The transverse-field Ising model on a 2×8 grid, at Γ = 3

With Pauli matrices on 16 sites, H = C − Γ Σ Xᵢ and C = Σ J ZᵢZⱼ over 22 bonds:
J = 2 on 4–12, 5–13
J = 1 on 1–9, 2–3, 2–10, 3–4, 3–11, 4–5, 5–6, 6–7, 6–14, 7–15, 8–16, 10–11, 11–12, 12–13, 13–14, 14–15
J = −1 on 1–2, 7–8, 9–10, 15–16
Bound the lowest energy E₀.

Bounds are rounded outwards (lower ones down, upper ones up), and the values g(b) are rounded down before they are summed. Errors come from the printed bounds.

C is least, −24, in 2 configurations, such as {3,5,7,8,9,10,12,14} down. So −24 − 16×3 = −72 ≤ E₀ ≤ −48, the energy with every X = 1. Give each site half of its bonds' energy, of size at most ½Σ|J|. Xᵢ anticommutes with that, so E₀ ≥ −4×√(3² + 1²) − 8×√(3² + 1.5²) − 4×√(3² + 2²) ≥ −53.905.

No off-diagonal element is positive, so E₀ ≥ min Hψ/ψ over configurations, for any ψ > 0 (Barta). Take ψ = r^(C/2) with r = 0.8526. If flipping site i raises C by 2bᵢ, then Hψ/ψ = Σ g(bᵢ) with g(b) = −b/2 − 3×0.8526ᵇ, which is at least −3.586 at b = 4, −3.36 at 3, −3.181 at 2, −3.058 at 1, −3 at 0, −3.019 at −1, −3.127 at −2, −3.341 at −3, −3.678 at −4. The worst configuration at 8 of the 23 values of C:
C | configurations | down spins of the worst | Hψ/ψ
−24 | 2 | {3,5,7,8,9,10,12,14} | 4g(4) + 8g(3) + 4g(2) ≥ −53.948
−20 | 22 | {3,5,7,8,10,12,14} | 4g(4) + 7g(3) + 2g(2) + g(1) + g(0) + g(−2) ≥ −53.411
−18 | 40 | {3,5,7,8,9,12,14} | 4g(4) + 5g(3) + 3g(2) + 2g(1) + g(0) + g(−3) ≥ −53.144
−8 | 2886 | {1,5,7,8,9,12,14} | 3g(4) + 4g(3) + 3g(2) + g(−1) + 2g(−2) + 3g(−3) ≥ −53.037
0 | 10,588 | {1,5,7,8,9,14} | g(4) + 4g(3) + 3g(2) + 3g(−2) + 4g(−3) + g(−4) ≥ −52.992
8 | 2886 | {1,7,8,9,14} | 3g(3) + 2g(2) + g(1) + 3g(−2) + 4g(−3) + 3g(−4) ≥ −53.279
20 | 22 | {1,8,9} | g(2) + g(0) + g(−1) + 2g(−2) + 7g(−3) + 4g(−4) ≥ −53.553
24 | 2 | {2…7,10…15} | 4g(−2) + 8g(−3) + 4g(−4) ≥ −53.948
The other 15 values of C give at least −53.47, so Barta's bound is E₀ ≥ −53.948.

The eigenvector certifies −50.53755 ≤ E₀ ≤ −50.53754. It has mean X ≈ 0.94, and weight ≈ 0.0026 on the 2 minima of C. Optimized Barta and Rayleigh bounds, with sizes counted after symmetry, and errors from that upper end relative to the 2.53754 that it gains below −48:
  log ψ ∝ C (1 parameter, 0.1 s): −53.940 (134%) and −50.458 (3.1%)
  a weight per bond (8 parameters, 0.2 s): −53.777 (128%) and −50.461 (3.0%)
  + ZᵢZⱼ at distance 2 (15 parameters, 0.7 s): −51.318 (31%) and −50.5321 (0.21%)
  + all ZᵢZⱼ (36 parameters, 2 s): −50.805 (11%) and −50.5366 (0.037%)
  + any function of each bᵢ (39 parameters, 2 s): −50.678 (5.5%) and −50.5371 (0.017%)
Minimizing ⟨H⟩ subject only to ⟨O†O⟩ ≥ 0 needs no enumeration. It gives −50.665 (5.0%; 112 moments) with O spanned by 1 and single Paulis, −50.665 (5.0%; 247 moments) with bond ZZ too and −50.5429 (0.21%; 1655 moments, 3 s) with all bond strings.

The two simple lower bounds at other fields, each retuned:
Γ | anticommutation ≥ | r | Barta ≥ | E₀ ≤
0.25 | −24.36 | 0.463 | −24.46 | −24.17
1 | −29.03 | 0.6785 | −29.19 | −26.88
10 | −161.89 | 0.9514 | −161.91 | −160.70